Charge transfer with four strictly correlated electrons on 11 sites of a triangular lattice

A finite lattice model has four electrons, at most one per site. Along two unit vectors at 60°, the sites are A (2,0), B (2,1), C (3,1), D (0,2), E (1,2), F (2,2), G (0,3), H (1,3), J (2,3), K (1,4), L (2,4):

    A
     B C
  D E F
   G H J
      K L

The softened Coulomb pair energy 300/√(r² + 4) is rounded to w = 134, 113, 106, 90, 83, 75, 73, 67 at squared distances r² = 1, 3, 4, 7, 9, 12, 13, 16. For 0 ≤ x ≤ 0.7 the mean occupations are ρ = A x, B 0.4, C 0.3, D 0.3, E 0.5, F 0.7 − x, G 0.4, H 0.7 − x, J 0.4, K 0.3, L x. A plan is a mixture of configurations (lists of occupied sites) with these means, and V(x) is the least mean repulsion of any plan.

The pair energies are
    B   C   D   E   F   G   H   J   K   L
A 134 113 106 113 106  90  90  83  73  67
B     134 113 134 134 106 113 106  90  83
C          90 113 134  90 106 113  90  90
D             134 106 134 113  90  90  75
E                 134 134 134 113 106  90
F                     113 134 134 113 106
G                         134 106 113  90
H                             134 134 113
J                                 134 134
K                                     134

Lower bounds. For a potential u on the sites, let c be the least of repulsion minus summed u over the 330 configurations. Averaging over a plan gives V(x) ≥ c + Σ u_i ρ_i(x), a line of slope u_A + u_L − u_F − u_H. Each u below is optimal at the stated x, and a configuration that attains c is in brackets.
1. At x = 0, u = (0, 67, 41.5, 41.5, 106.5, 109, 67, 109, 69.5, 44, 2.5) has c = 667 − 285 = 382 (AEHJ) and Σuρ = 325.35 − 215.5x, so V ≥ 707.35 − 215.5x.
2. At x = 0.7, u = (12.5, 65.5, 35.5, 24, 76, 67.5, 35.5, 62, 55, 22, 0) has c = 625 − 168.5 = 456.5 (ABGJ) and Σuρ = 215.5 − 117x, so V ≥ 672 − 117x.
3. Lines 1 and 2 cross at x ≈ 0.36, where u = (7, 67, 44, 23, 81, 83, 39, 76, 60, 30, 0) has c = 667 − 224 = 443 (AEHJ) and Σuρ = 247.3 − 152x, so V ≥ 690.3 − 152x.
4. Lines 1 and 3 cross at x ≈ 0.27, where u = (0, 62, 39, 37, 97, 99, 60, 97, 62, 37, 0) has c = 667 − 256 = 411 (AEHJ) and Σuρ = 293.2 − 196x, so V ≥ 704.2 − 196x.
5. Lines 2 and 3 cross at x ≈ 0.52, where u = (16, 75, 44, 30, 88, 82, 44, 73, 60, 28, 0) has c = 625 − 195 = 430 (ABGJ) and Σuρ = 254.7 − 139x, so V ≥ 684.7 − 139x.
6. Lines 1 and 4 cross at x ≈ 0.16, where u = (0, 67, 44, 39, 104, 109, 62, 104, 72, 44, 5) has c = 667 − 280 = 387 (AEHJ) and Σuρ = 319.6 − 208x, so V ≥ 706.6 − 208x.
7. Lines 3 and 4 cross at x ≈ 0.32, where u = (0, 61, 38, 23, 82, 84, 46, 83, 61, 37, 0) has c = 667 − 226 = 441 (AEHJ) and Σuρ = 254.5 − 167x, so V ≥ 695.5 − 167x.
8. Lines 3 and 5 cross at x ≈ 0.43, where u = (14, 74, 44, 29, 88, 83, 44, 74, 60, 29, 0) has c = 645 − 214 = 431 (AEFK) and Σuρ = 255.7 − 143x, so V ≥ 686.7 − 143x.
9. Lines 2 and 5 cross at x ≈ 0.58, where u = (16, 72.5, 39, 27.5, 83, 74.5, 39, 65.5, 55, 25.5, 0) has c = 625 − 182.5 = 442.5 (ABGJ) and Σuρ = 233.7 − 124x, so V ≥ 676.2 − 124x.
10. Lines 3 and 7 cross at x ≈ 0.35, where u = (1, 61, 38, 23, 81, 83, 45, 82, 60, 36, 0) has c = 667 − 224 = 443 (AEHJ) and Σuρ = 251.5 − 164x, so V ≥ 694.5 − 164x.

Upper bounds. At both ends, and wherever the highest line changes, a plan attains it:
x = 0: 0.15 BEHJ + 0.15 BFGH + 0.15 CDFH + 0.15 CEHK + 0.15 EFGJ + 0.1 BFGK + 0.1 DFHJ + 0.05 DEFK costs 0.15·734 + 0.15·734 + 0.15·683 + 0.15·683 + 0.15·734 + 0.1·669 + 0.1·711 + 0.05·683 = 707.35.
Lines 1 and 6, x = 0.75/7.5 = 0.1: 0.2 BFGK + 0.2 CDFH + 0.1 AEHJ + 0.1 BDHJ + 0.1 BEHJ + 0.1 CEHK + 0.1 EFGJ + 0.1 EFGL costs 0.2·669 + 0.2·683 + 0.1·667 + 0.1·669 + 0.1·734 + 0.1·683 + 0.1·734 + 0.1·667 = 685.8.
Lines 6 and 4, x = 2.4/12 = 0.2: 0.2 AEHJ + 0.2 BFGK + 0.1 BDHJ + 0.1 BEHL + 0.1 CDFH + 0.1 CDFK + 0.1 CEGJ + 0.1 EFGL costs 0.2·667 + 0.2·669 + 0.1·669 + 0.1·667 + 0.1·683 + 0.1·623 + 0.1·669 + 0.1·667 = 665.
Lines 4 and 7, x = 8.7/29 = 0.3: 0.2 AEHJ + 0.2 CEGL + 0.1 AFGJ + 0.1 BDFK + 0.1 BDHJ + 0.1 BEHL + 0.1 BFGK + 0.1 CDFK costs 0.2·667 + 0.2·607 + 0.1·632 + 0.1·646 + 0.1·669 + 0.1·667 + 0.1·669 + 0.1·623 = 645.4.
Lines 7 and 10, x = 1/3: 0.2 CEGL + 1/6 AEHJ + 2/15 AFGJ + 2/15 BDFK + 2/15 BEHL + 1/15 BDHJ + 1/15 CDFK + 1/30 AFGK + 1/30 BCGK + 1/30 BDJK costs 0.2·607 + (1/6)·667 + (2/15)·632 + (2/15)·646 + (2/15)·667 + (1/15)·669 + (1/15)·623 + (1/30)·608 + (1/30)·623 + (1/30)·623 = 3839/6.
Lines 10 and 3, x = 4.2/12 = 0.35: 0.2 CEGL + 0.15 AEHJ + 0.15 AFGJ + 0.15 BDFK + 0.1 BEHL + 0.05 AEHL + 0.05 BCGK + 0.05 BDHJ + 0.05 BDJK + 0.05 CDFK costs 0.2·607 + 0.15·667 + 0.15·632 + 0.15·646 + 0.1·667 + 0.05·607 + 0.05·623 + 0.05·669 + 0.05·623 + 0.05·623 = 637.1.
Lines 3 and 8, x = 3.6/9 = 0.4: 0.2 AFGJ + 0.2 CEGL + 0.1 AEHJ + 0.1 AEHL + 0.1 BCDK + 0.1 BDFK + 0.1 BDJK + 0.1 BEHL costs 0.2·632 + 0.2·607 + 0.1·667 + 0.1·607 + 0.1·607 + 0.1·646 + 0.1·623 + 0.1·667 = 629.5.
Lines 8 and 5, x = 2/4 = 0.5: 0.2 AEHL + 0.2 AFGJ + 0.1 AEJK + 0.1 BCDK + 0.1 BCGL + 0.1 BDJK + 0.1 BEGL + 0.1 CDEL costs 0.2·607 + 0.2·632 + 0.1·622 + 0.1·607 + 0.1·593 + 0.1·623 + 0.1·637 + 0.1·592 = 615.2.
Lines 5 and 9, x = 8.5/15 = 17/30: 1/6 AEJK + 1/6 CDEL + 2/15 ABGJ + 2/15 AEHL + 2/15 AFGL + 0.1 BCGL + 0.1 BDJK + 1/30 BCDK + 1/30 BEGL costs (1/6)·622 + (1/6)·592 + (2/15)·625 + (2/15)·607 + (2/15)·572 + 0.1·593 + 0.1·623 + (1/30)·607 + (1/30)·637 = 9089/15.
Lines 9 and 2, x = 4.2/7 = 0.6: 0.2 AEJK + 0.2 CDEL + 0.1 ABGJ + 0.1 ABGL + 0.1 AEHL + 0.1 AFGL + 0.1 BCGL + 0.1 BDJK costs 0.2·622 + 0.2·592 + 0.1·625 + 0.1·570 + 0.1·607 + 0.1·572 + 0.1·593 + 0.1·623 = 601.8.
x = 0.7: 0.3 ABGL + 0.2 AEJK + 0.2 CDEL + 0.1 ACGL + 0.1 AEJL + 0.1 BDJK costs 0.3·570 + 0.2·622 + 0.2·592 + 0.1·540 + 0.1·600 + 0.1·623 = 590.1.
Mixing neighbouring plans attains it in between, so V is exact throughout. Its greatest sag below its end-to-end chord is 11.7, and relative to that the largest gap was 49% with 2 lines, 18% with 3, 10% with 4, 3.9% with 5 or 6, 2.4% with 7, 1.4% with 8 and 0.34% with 9.

At a kink two potentials are optimal, so their difference stops a combination of counts n from fluctuating:
x | slope | in every optimal plan
0.1 | −215.5 → −208 | n(CJL) − n(DE) − 2n(GH) = −2
0.2 | −208 → −196 | 7n(A) + 5n(DG) + 2n(BCL) − 3n(FJ) = 4, and also n(DEGHK) = 2
0.3 | −196 → −167 | 14n(AKL) + 13n(BCJ) − n(EF) = 26, and also n(ABC) = 1
1/3 | −167 → −164 | 2n(A) + n(BCDL) = 2
0.35 | −164 → −152 | n(ABC) − n(GHK) = 0
0.4 | −152 → −143 | 7n(ABE) + 6n(D) + 5n(G) − n(K) − 2n(H) = 12, and also n(DGH) = 1
0.5 | −143 → −139 | 2n(A) + n(BD) − n(FHK) = 1
17/30 | −139 → −124 | 2n(AL) + n(BDK) − n(FH) = 3
0.6 | −124 → −117 | n(JL) − n(BEF) = 0
For any bias b between −196 and −167, V(x) − bx is least at x = 0.3.